An exciton moving across a magnetic field

An electron and a hole with mass ratio m_h/m_e = 4 have pseudomomentum K = 0.1 across a field B = 0.2, which puts their guiding centres K/B = 0.5 apart. In units with reduced mass and Coulomb coupling 1, their relative motion has H = ½(p + A)² + 0.0032(x − 0.5)² + 0.0032y² − 1/r, with A = (−0.06y, 0.06x, 0). Enclose E, the lowest level with even parity under z → −z, in the 3D continuum.

Bounds, including intermediate ones, are rounded outwards (lower ones down, upper ones up). Gaps and percentages come from the printed numbers.

Expanded, H = H₀ − 1/r with H₀ = ½p² + 0.005ρ² − 0.0032x + 0.06L_z + 0.0008, where ρ² = x² + y². Its normal modes have Ω⁴ − 0.0272Ω² + 4.096e-5 = 0, or Ω = 0.04 and 0.16, and motion along z is free. So its spectrum in the sector starts at E₀ = 0.1.

By the diamagnetic inequality, 0.4965(p + A)² − 1/r ≥ −0.5/0.993. The rest of H is at least 0.0067, so E ≥ −0.4969. Giving 0.31p² to the attraction puts its level n = 1 at −0.5/0.62. Then H₀ − 0.31p² has Ω⁴ − 0.0148Ω² + 4.000e-8 = 0, or Ω = 0.0016441 and 0.12164; and a classical minimum of −0.008928, so it's at least 0.0527. Together, E ≥ −0.7538. From above, the trial function e^(−λr) with nℓ, m = 1s, 0 has ⟨H⟩ = 0.5λ² − λ + 0.0008 + 0.01/λ², and λ = 1 gives E ≤ −0.4892.

To prove E ≥ ε, show that H − ε has no negative eigenvalue. For a share t of the kinetic energy, write H − ε = [t(p² + λ²)/2 − 1/r] + W. The bracket is diagonal in the Sturmians, which are Coulomb functions with the common exponent λ and ⟨1/r⟩ = 1. Its entries are tλn − 1, with n = radial nodes + ℓ + 1, so only the first few are negative. If W ≥ 0, then W ≥ WP(PWP)⁻¹PW for any projector P (Aronszajn), and with P on a few Sturmians that leaves a finite matrix. For one function φ, with w = ⟨s, Wφ⟩ on each Sturmian s, the determinant changes sign, so that one negative eigenvalue is lifted, if ⟨φ, Wφ⟩ + Σw²/(tλn − 1) < 0. Sturmians left out of a table have w = 0.

Take t = 0.63, λ = 1.3 and ε = −0.501. Then H₀ − 0.315p² has Ω⁴ − 0.0146Ω² + 1.000e-8 = 0, or Ω = 8.27625e-4 and 0.120828; and a classical minimum of −0.018144, so it's at least 0.042683. That is at least ε + tλ²/2 = 0.03135, so W ≥ 0. For the single Sturmian φ with nℓ, m = 1s, 0, which L_z annihilates,
  Wφ = [0.481/r − 0.3432 + 0.005ρ² − 0.0032x]φ.
The table has each operator's element between s and φ at λ = 1. By scaling, w is their sum with the weights −0.3432/1.3 = −0.264, 0.005/1.3³ ≈ 0.00227583 and −0.0032/1.3² ≈ −0.00189349, plus 0.481 for s = φ.
s (nℓ, m) | overlap | ρ² | x | w | tλn − 1 | w²/(tλn − 1)
1s, 0 | 1 | 2 | 0 | 0.22155 | −0.181 | −0.27118
2s, 0 | −√2/2 | −3√2 | 0 | 0.17702 | 0.638 | 0.049116
2p, 1 | 0 | 0 | −1 | 0.0018935 | 0.638 | 5.62e-6
2p, −1 | 0 | 0 | 1 | −0.0018935 | 0.638 | 5.62e-6
3s, 0 | 0 | 2√3 | 0 | 0.0078837 | 1.457 | 4.27e-5
3p, 1 | 0 | 0 | 1/2 | −9.4675e-4 | 1.457 | 6.15e-7
3p, −1 | 0 | 0 | −1/2 | 9.4675e-4 | 1.457 | 6.15e-7
3d, 0 | 0 | −√6 | 0 | −0.0055746 | 1.457 | 2.13e-5
4s, 0 | 0 | −1 | 0 | −0.0022758 | 2.276 | 2.28e-6
4d, 0 | 0 | 1 | 0 | 0.0022758 | 2.276 | 2.28e-6
The last column and ⟨φ, Wφ⟩ = 0.22155 add up to −4.3e-4 < 0. That lifts the bracket's only negative entry, so E ≥ −0.501.

A mixture φ = Σ c·s does better, at t = 0.63, λ = 1.3 and ε = −0.491. Then H₀ − 0.315p² has Ω⁴ − 0.0146Ω² + 1.000e-8 = 0, or Ω = 8.27625e-4 and 0.120828; and a classical minimum of −0.018144, so it's at least 0.042683. That covers ε + tλ²/2 = 0.04135. With ⟨X⟩ for ⟨s, Xφ⟩ at λ = 1.3,
  w = ⟨s, Wφ⟩ = 0.481·n·c − 0.3532⟨1⟩ + 0.005⟨ρ²⟩ − 0.0032⟨x⟩, as L_z annihilates φ.
s (nℓ, m) | c | ⟨1⟩ | ⟨ρ²⟩ | ⟨x⟩ | w | tλn − 1 | w²/(tλn − 1)
1s, 0 | 6 | 5.159 | 7.393 | 0 | 1.101 | −0.181 | −6.697
2s, 0 | −1 | −4.802 | −17.96 | 0 | 0.6443 | 0.638 | 0.6507
2p, 1 | 0 | 0 | 0 | −4.806 | 0.01538 | 0.638 | 3.7e-4
2p, −1 | 0 | 0 | 0 | 4.806 | −0.01538 | 0.638 | 3.7e-4
3s, 0 | 0 | 0.9421 | 18.38 | 0 | −0.2408 | 1.457 | 0.040
3p, 1 | 0 | 0 | 0 | 3.449 | −0.01104 | 1.457 | 8.4e-5
3p, −1 | 0 | 0 | 0 | −3.449 | 0.01104 | 1.457 | 8.4e-5
3d, 0 | 0 | 0 | −10.63 | 0 | −0.05315 | 1.457 | 0.0019
4s, 0 | 0 | 0 | −8.524 | 0 | −0.04262 | 2.276 | 8.0e-4
4p, 1 | 0 | 0 | 0 | −0.6616 | 0.002117 | 2.276 | 2.0e-6
4p, −1 | 0 | 0 | 0 | 0.6616 | −0.002117 | 2.276 | 2.0e-6
4d, 0 | 0 | 0 | 6.593 | 0 | 0.03297 | 2.276 | 4.8e-4
5s, 0 | 0 | 0 | 1.4394 | 0 | 0.007197 | 3.095 | 1.7e-5
5d, 0 | 0 | 0 | −1.2043 | 0 | −0.006022 | 3.095 | 1.2e-5
Here Σ cw = 5.962 and the last column sums to −6.002. Their total is negative, so E ≥ −0.491.

Now P takes all Sturmians with n ≤ N. The upper bound is Rayleigh–Ritz's in the same shells, with its own λ, and both are checked in interval arithmetic.
N | functions | λ | t | lower | upper | gap/binding | seconds, given λ
1 | 1 | 1 | 0.63 | −0.4908 | −0.48920 | 0.0027 | 0.02
2 | 4 | 1.2 | 0.63 | −0.489682 | −0.489534 | 2.5e-4 | 0.02
3 | 10 | 1 | 0.63 | −0.4896069 | −0.4895961 | 1.8e-5 | 0.02
5 | 35 | 1 | 0.63 | −0.489601379 | −0.489601339 | 6.8e-8 | 0.03
The binding energy obeys 0.589601339 ≤ E₀ − E ≤ 0.589601379, and relative gaps use its lower end. The earlier lower bounds fall short of the best upper one by 1.2% (diamagnetic inequality), 45% (shared kinetic energy), 1.9% (one-function projection) and 0.24% (mixture).

Perturbation theory from −1/2 adds 0.0108 at first order, and −3.583e-4 (ℓ = 0), −2.304e-5 (ℓ = 1) and −8.333e-5 (ℓ = 2) at second order. Its total, −0.4896647, is below the best lower bound by 0.011% of the binding energy.

The best Ritz function's moments (uncertified), with the first trial's in brackets, are ⟨1/r⟩ ≈ 1.02 (1.00), ⟨x²⟩ ≈ 0.929 (1.00), ⟨y²⟩ ≈ 0.929 (1.00), ⟨z²⟩ ≈ 0.968 (1.00), ⟨x⟩ ≈ 0.0124 (0) and ⟨L_z⟩ ≈ −1.14e-5 (0). The weights of ℓ = 0, 1 and 2 are 0.99985, 4.4e-5 and 1.0e-4.

Other levels, bounded the same way:
sector | level | lower | upper | level − E ≥ | ≤
odd in z | 1 | −0.08463 | −0.08462 | 0.40497 | 0.40499

The sector's lowest level of H + gx is concave in g, and its slope is the mean ⟨x⟩. So the chords between lower bounds at ±g and E ≤ −0.489601339 enclose that mean.
g | lower at g | lower at −g | mean ≥ | ≤
0.001 | −0.489590939 | −0.489615687 | 0.0104 | 0.0144
0.0001 | −0.489600161 | −0.489602635 | 0.0117 | 0.0130
0.00001 | −0.489601255 | −0.489601503 | 0.0084 | 0.0164
The exciton's velocity is dE/dK = 0.032·(0.5 − ⟨x⟩), so 0.015584 ≤ dE/dK ≤ 0.015626, against 0.016 without the field.